Two equal rooms joined by two doors

The hard box 0 < x < 14, 0 < y < 7 has a thin hard wall at x = 7, open for 0 < y < 1 and 2 < y < 6. Bound the lowest levels of the continuum −∇².

Bounds, including those on the lowest level's shift, are rounded outwards (lower ones down, upper ones up). Gaps and the shift come from the printed numbers.

Without the wall, the first levels are 5π²/196 = 0.2518 and 2π²/49 = 0.402841. With the doors shut, the first is 2π²/49 = 0.402841. At energy E, the mode sin qy with q = mπ/7 has κ = √(q² − E), and with unit value at the wall and zero at both ends, its slope drops there by D = 2κ coth 7κ.

Weinstein's method lowers the levels by relaxing ψ = 0 on the wall to the single condition ∫gψ dy = 0. Take g = 4 on (1, 1.25), 4 on (1.25, 1.75), 12 on (1.75, 2), 9 on (6, 6.25) and 2 on (6.25, 7), so that G = ∫g sin qy dy = [4 cos(q) + 8 cos(7q/4) − 12 cos(2q) + 9 cos(6q) − 7 cos(25q/4) − 2 cos(7q)]/q. At E = 0.306:

m | κ | D | G | G²/D ≤
1 | 0.32339i | −0.5370 | 5.074 | −47.94
2 | 0.7069 | 1.414 | 3.680 | 9.58
3 | 1.2275 | 2.455 | 7.254 | 21.44
4 | 1.708 | 3.416 | −2.027 | 1.21
5 | 2.1747 | 4.349 | 0.600 | 0.09
6 | 2.6354 | 5.271 | −6.743 | 8.63
7 | 3.0925 | 6.185 | −1.366 | 0.31
8 | 3.5475 | 7.095 | −1.918 | 0.52
9 | 4.001 | 8.002 | 1.606 | 0.33
10 | 4.454 | 8.908 | 2.839 | 0.91

The later terms add at most 4.23, for a total of at most −0.69. A negative total means that the constraint removes the one level below E, so λ₁ ≥ 0.306. From above, let ψ solve −∇²ψ = Eψ in each room. Across the doors it is piecewise linear, with 0 at the ends and 0 at 0.5, 4 at 2.5, 6 at 4 and 3 at 5.5. Its transform is F = [−8 sin(2q) + 20/3 sin(5q/2) + 10/3 sin(4q) + 4 sin(11q/2) − 6 sin(6q)]/q². At E = 0.315:

m | κ | D | F | F²D ≤
1 | 0.33702i | −0.6780 | 14.359 | −139.7
2 | 0.7005 | 1.401 | −4.024 | 22.7
3 | 1.224 | 2.448 | −5.410 | 71.7
4 | 1.705 | 3.410 | 1.146 | 4.5
5 | 2.1727 | 4.345 | −0.098 | 0.1
6 | 2.6337 | 5.267 | 1.604 | 13.6
7 | 3.091 | 6.182 | 0.270 | 0.5
8 | 3.5463 | 7.093 | 0.032 | 0.1
9 | 4.000 | 8.000 | −0.588 | 2.8
10 | 4.453 | 8.906 | −1.001 | 9.0

The later terms add at most 11.5, for a total of at most −3.2. This has the sign of ∫|∇ψ|² − Eψ², so λ₁ ≤ 0.315. With several functions of each kind the sums become matrices, whose negative eigenvalues count the levels. The first row below starts afresh, with a constant g on each piece of wall and a single hat function in each door, and later rows subdivide these, most finely near the wall's tips. Levels that the first row already fixes to within 0.05% are left out.

functions g, ψ | λ₁ | λ₃ | λ₄ | λ₁'s gap/shift | time
2, 2 | 0.300 to 0.329 | 0.703 to 0.749 | 0.965 to 1.006 | 31% | 0.1 s
7, 7 | 0.3067 to 0.3119 | 0.7134 to 0.7217 | 0.9707 to 0.9780 | 5.5% | 0.1 s
14, 16 | 0.3082 to 0.3095 | 0.7157 to 0.7177 | 0.9721 to 0.9736 | 1.4% | 0.2 s
31, 33 | 0.30868 to 0.30881 | 0.7164 to 0.7167 | 0.9726 to 0.9729 | 0.14% | 0.4 s

The shift of λ₁ from the shut room is 0.09403 to 0.09417, and the table divides by the first. This shift is also the splitting from the lowest odd state, since that ignores the doors.